A ferromagnet with one antiferromagnetic bond on a strip of three triangles

For spins ½, Dᵢⱼ = 1/4 − Sᵢ·Sⱼ projects a pair on its singlet. Up to which K is the polarized state, of energy 0, a ground state?
  (a) H = D₁₂ + 2D₁₃ + 2D₂₃ + 2D₃₄ + 2D₃₅ + D₄₅ − K·D₂₄
  (b) H = 3D₁₂ + D₁₃ + 3D₂₃ + D₂₄ + 3D₃₄ + 3D₄₅ − K·D₃₅
  (c) H = 3D₁₂ + 4D₁₃ + 4D₂₃ + 4D₂₄ + 4D₃₄ + 4D₃₅ − K·D₄₅
  (d) H = D₁₂ + 3D₁₃ + D₂₃ + 3D₂₄ + 3D₃₅ + D₄₅ − K·D₃₄

Bounds are rounded outwards (lower ones down, upper ones up).

(a) By the octopus inequality of Caputo, Liggett and Richthammer, a star of positive couplings obeys Σᵢ JᵢDₖᵢ ≥ Σ JᵢJⱼDᵢⱼ/ΣJ, summed over the pairs of its ends, just as a star of conductances equals a mesh. Remove sites 1, 5 and 3 in turn:
  D₁₂ + 2D₁₃ ≥ (2/3)D₂₃, making (8/3)D₂₃
  2D₃₅ + D₄₅ ≥ (2/3)D₃₄, making (8/3)D₃₄
  (8/3)D₂₃ + (8/3)D₃₄ ≥ (4/3)D₂₄
So H ≥ (4/3 − K)D₂₄, whatever the number of flipped spins.

One flipped spin with amplitudes cᵢ has 2⟨ψ|Dᵢⱼ|ψ⟩ = (cᵢ − cⱼ)². Take the network's voltages, in reverse order: c₂ = 6, c₄ = 0,
  c₃ = (c₂ + c₄)/2 = 3
  c₅ = (2c₃ + c₄)/3 = 2
  c₁ = (c₂ + 2c₃)/3 = 4
Then 2⟨ψ|H|ψ⟩ = 2² + 2·1² + 2·3² + 2·3² + 2·1² + 2² − 6²K = 48 − 36K. The threshold is exactly K = 4/3 ≈ 1.3333.

Subtracting the mean of c leaves this unchanged, and makes the squared norm 65 − 15²/5 = 20. At K = 2, then, the ground-state energy is at least 4/3 − 2 = −2/3 ≥ −0.6667 and at most (48 − 72)/(2·20) = −3/5 = −0.6. Numerically (uncertified) it is −0.618.

(b) Remove sites 1, 2 and 4 in turn:
  3D₁₂ + D₁₃ ≥ (3/4)D₂₃, making (15/4)D₂₃
  (15/4)D₂₃ + D₂₄ ≥ (15/19)D₃₄, making (72/19)D₃₄
  (72/19)D₃₄ + 3D₄₅ ≥ (72/43)D₃₅
So H ≥ (72/43 − K)D₃₅.

The voltages are c₃ = 43, c₅ = 0,
  c₄ = (24c₃ + 19c₅)/43 = 24
  c₂ = (15c₃ + 4c₄)/19 = 39
  c₁ = (3c₂ + c₃)/4 = 40
Then 2⟨ψ|H|ψ⟩ = 3·1² + 3² + 3·4² + 15² + 3·19² + 3·24² − 43²K = 3096 − 1849K. The threshold is exactly K = 72/43 ≈ 1.6744.

The squared norm becomes 5546 − 146²/5 = 6414/5. At K = 2, then, the ground-state energy is at least 72/43 − 2 = −14/43 ≥ −0.3256 and at most (3096 − 3698)/(2·(6414/5)) = −1505/6414 ≤ −0.2346. Numerically it is −0.242.

(c) Remove sites 1, 2 and 3 in turn:
  3D₁₂ + 4D₁₃ ≥ (12/7)D₂₃, making (40/7)D₂₃
  (40/7)D₂₃ + 4D₂₄ ≥ (40/17)D₃₄, making (108/17)D₃₄
  (108/17)D₃₄ + 4D₃₅ ≥ (27/11)D₄₅
So H ≥ (27/11 − K)D₄₅.

The voltages are c₄ = 44, c₅ = 0,
  c₃ = (27c₄ + 17c₅)/44 = 27
  c₂ = (10c₃ + 7c₄)/17 = 34
  c₁ = (3c₂ + 4c₃)/7 = 30
Then 2⟨ψ|H|ψ⟩ = 3·4² + 4·3² + 4·7² + 4·10² + 4·17² + 4·27² − 44²K = 4752 − 1936K. The threshold is exactly K = 27/11 ≈ 2.4545.

The squared norm becomes 4721 − 135²/5 = 1076. At K = 3, then, the ground-state energy is at least 27/11 − 3 = −6/11 ≥ −0.5455 and at most (4752 − 5808)/(2·1076) = −132/269 ≤ −0.4907. Numerically it is −0.496.

(d) Remove sites 1, 2 and 5 in turn:
  D₁₂ + 3D₁₃ ≥ (3/4)D₂₃, making (7/4)D₂₃
  (7/4)D₂₃ + 3D₂₄ ≥ (21/19)D₃₄
  3D₃₅ + D₄₅ ≥ (3/4)D₃₄, making (141/76)D₃₄
So H ≥ (141/76 − K)D₃₄.

The voltages are c₃ = 76, c₄ = 0,
  c₅ = (3c₃ + c₄)/4 = 57
  c₂ = (7c₃ + 12c₄)/19 = 28
  c₁ = (c₂ + 3c₃)/4 = 64
Then 2⟨ψ|H|ψ⟩ = 36² + 3·12² + 48² + 3·28² + 3·19² + 57² − 76²K = 10716 − 5776K. The threshold is exactly K = 141/76 ≈ 1.8553.

The squared norm becomes 13905 − 225²/5 = 3780. At K = 2, then, the ground-state energy is at least 141/76 − 2 = −11/76 ≥ −0.1448 and at most (10716 − 11552)/(2·3780) = −209/1890 ≤ −0.1105. Numerically it is −0.112.